The head of the 2 ← 0 band of ⁶⁹Ga⁸⁰Se

For the ²Σ⁺ state of ⁶⁹Ga⁸⁰Se, with electron spin ignored, let ρ = r/(2.208 Å) > 0 be the scaled bond length and z = 1 − 1/ρ. At rotational quantum number J, in cm⁻¹,

H_J = 0.09343(−d²/dρ² + J(J + 1)/ρ²) + V, V = 300500z² − 444000z³ − 623000z⁴ − 2551000z⁵ + 30000000z⁶.

The constant B = 0.09343 belongs to the reduced mass 37.008 u. V was fitted to CCSD(T)/def2-TZVPP energies from 2.03 to 2.52 Å (rms error 0.4 cm⁻¹ about its unrounded minimum) and made to keep a single well outside that range; the rounded numbers define H_J.

Its eigenvalues are E(v, J), v = 0, 1, …. The R branch has lines R(J) = E(2, J + 1) − E(0, J). Find a J at which they stop rising and turn back, and prove it. All claims are about this model, not about experiment.

Bounds, including derived ones, are rounded outwards (lower ones down, upper ones up). Widths come from the rounded bounds, not all of which are printed.

An uncertified grid solution has rotational constants B₀ = 0.0932347 and B₂ = 0.0924374. With m = J + 1 the lines are then near 662.06 + 0.1856721m − 0.0007973m², highest at J ≈ 115.4. The centrifugal term −4Dm³, with D = 0.09343²/300500 = 2.90×10⁻⁸, moves this to 112.6, and the grid's own lines peak at J = 111. A proof needs opposite signs for

R(111) − R(110) = E(2, 112) − E(2, 111) − E(0, 111) + E(0, 110),
R(112) − R(111) = E(2, 113) − E(2, 112) − E(0, 112) + E(0, 111).

Upper bounds alone decide neither. Sharp lower bounds up to v = 2 need a rough one on v = 3. Sturm's theorem gives V ≥ 214000z² on z < 1. This Kratzer potential has the exact levels 214000·(1 − g/n²), with g = 214000/0.09343 = 2290484.85 and n = v + ½ + √(g + (J + ½)²). Hence E(3, 110) ≥ 2113.3 (n = 1520.963378), E(3, 111) ≥ 2133.6 (n = 1521.036525), E(3, 112) ≥ 2154.2 (n = 1521.110327) and E(3, 113) ≥ 2174.9 (n = 1521.184784).

At J = 112, the 3 functions ρ^(1763.4 + k) exp(−1750ρ), k = 0, 1, 2, have Ritz values θ = 1342.489, 1669.931, 1994.646, rounded up. The residuals (H − θᵢ)φᵢ of the Ritz vectors have the Gram matrix

G ≈ [29.298, −9.0838, 3.7598; −9.0838, 115.98, −25.183; 3.7598, −25.183, 287.41].

The distances to 2154.2 are d = 811.71, 484.27, 159.55. Lehmann's lower bounds are the eigenvalues of the matrix form of Temple's formula,

θᵢδᵢⱼ − Gᵢⱼ/√(dᵢdⱼ) ≈ [1342.453, 0.014, −0.010; 0.014, 1669.691, 0.091; −0.010, 0.091, 1992.844],

namely E(0, 112) ≥ 1342.452, E(1, 112) ≥ 1669.691 and E(2, 112) ≥ 1992.844.

The table's first two rows take their upper bounds from ρ^1763.4 to ρ^1765.4, times exp(−1750ρ), and each later row adds one power at either end. Widths of enclosures are relative to 2B = 0.18686, the spacing of lines near the band's origin. Bounds that are not printed are kept to 7 decimals. Lehmann's times leave out optimizing the Kratzer potential and the exponents.

lower bounds | width of E(0, 112) | width of E(2, 112) | R(111) − R(110) | R(112) − R(111) | time
Kratzer | 14100% | 63800% | [−146, 146] | [−146, 146] | 300 ms
Lehmann, 3 functions | 20% | 964% | [−1.9, 1.9] | [−1.9, 1.9] | 20 ms
Lehmann, 5 functions | 0.0086% | 945% | [−1.8, 1.8] | [−1.8, 1.8] | 30 ms
Lehmann, 7 functions | 0.00011% | 1.3% | [−0.0019, 0.0030] | [−0.0037, 0.0012] | 30 ms
Lehmann, 9 functions | 5.4×10⁻⁵% | 0.053% | [0.00046, 0.00066] | [−0.00131, −0.00109] | 40 ms
Lehmann, 11 functions | 5.4×10⁻⁵% | 0.0011% | [0.0005571, 0.0005614] | [−0.0011991, −0.0011947] | 50 ms
Lehmann, 13 functions | 5.4×10⁻⁵% | 0.00011% | [0.0005590, 0.0005595] | [−0.0011971, −0.0011966] | 60 ms

Both signs are first decided with 9 functions. The last row gives

J | E(0, J) | E(2, J + 1) | R(J)
110 | [1301.2013706, 1301.2013707] | [1973.8114313, 1973.8114314] | [672.6100606, 672.6100608]
111 | [1321.7393793, 1321.7393794] | [1994.3499992, 1994.3499994] | [672.6106198, 672.6106201]
112 | [1342.4594815, 1342.4594816] | [2015.0689046, 2015.0689047] | [672.6094230, 672.6094232]

So the R branch of ⁶⁹Ga⁸⁰Se turns back at J = 111, about 10.6 cm⁻¹ above the band's origin. The rigid estimate 115.4 is 4 lines too late, and the corrected one, 112.6, is 2 lines too late.

Gaps and ratios use the printed bounds unless stated. Intermediate decimals and uncertified values are each rounded from full precision, but the formula for the lines and both estimates of J use the printed constants.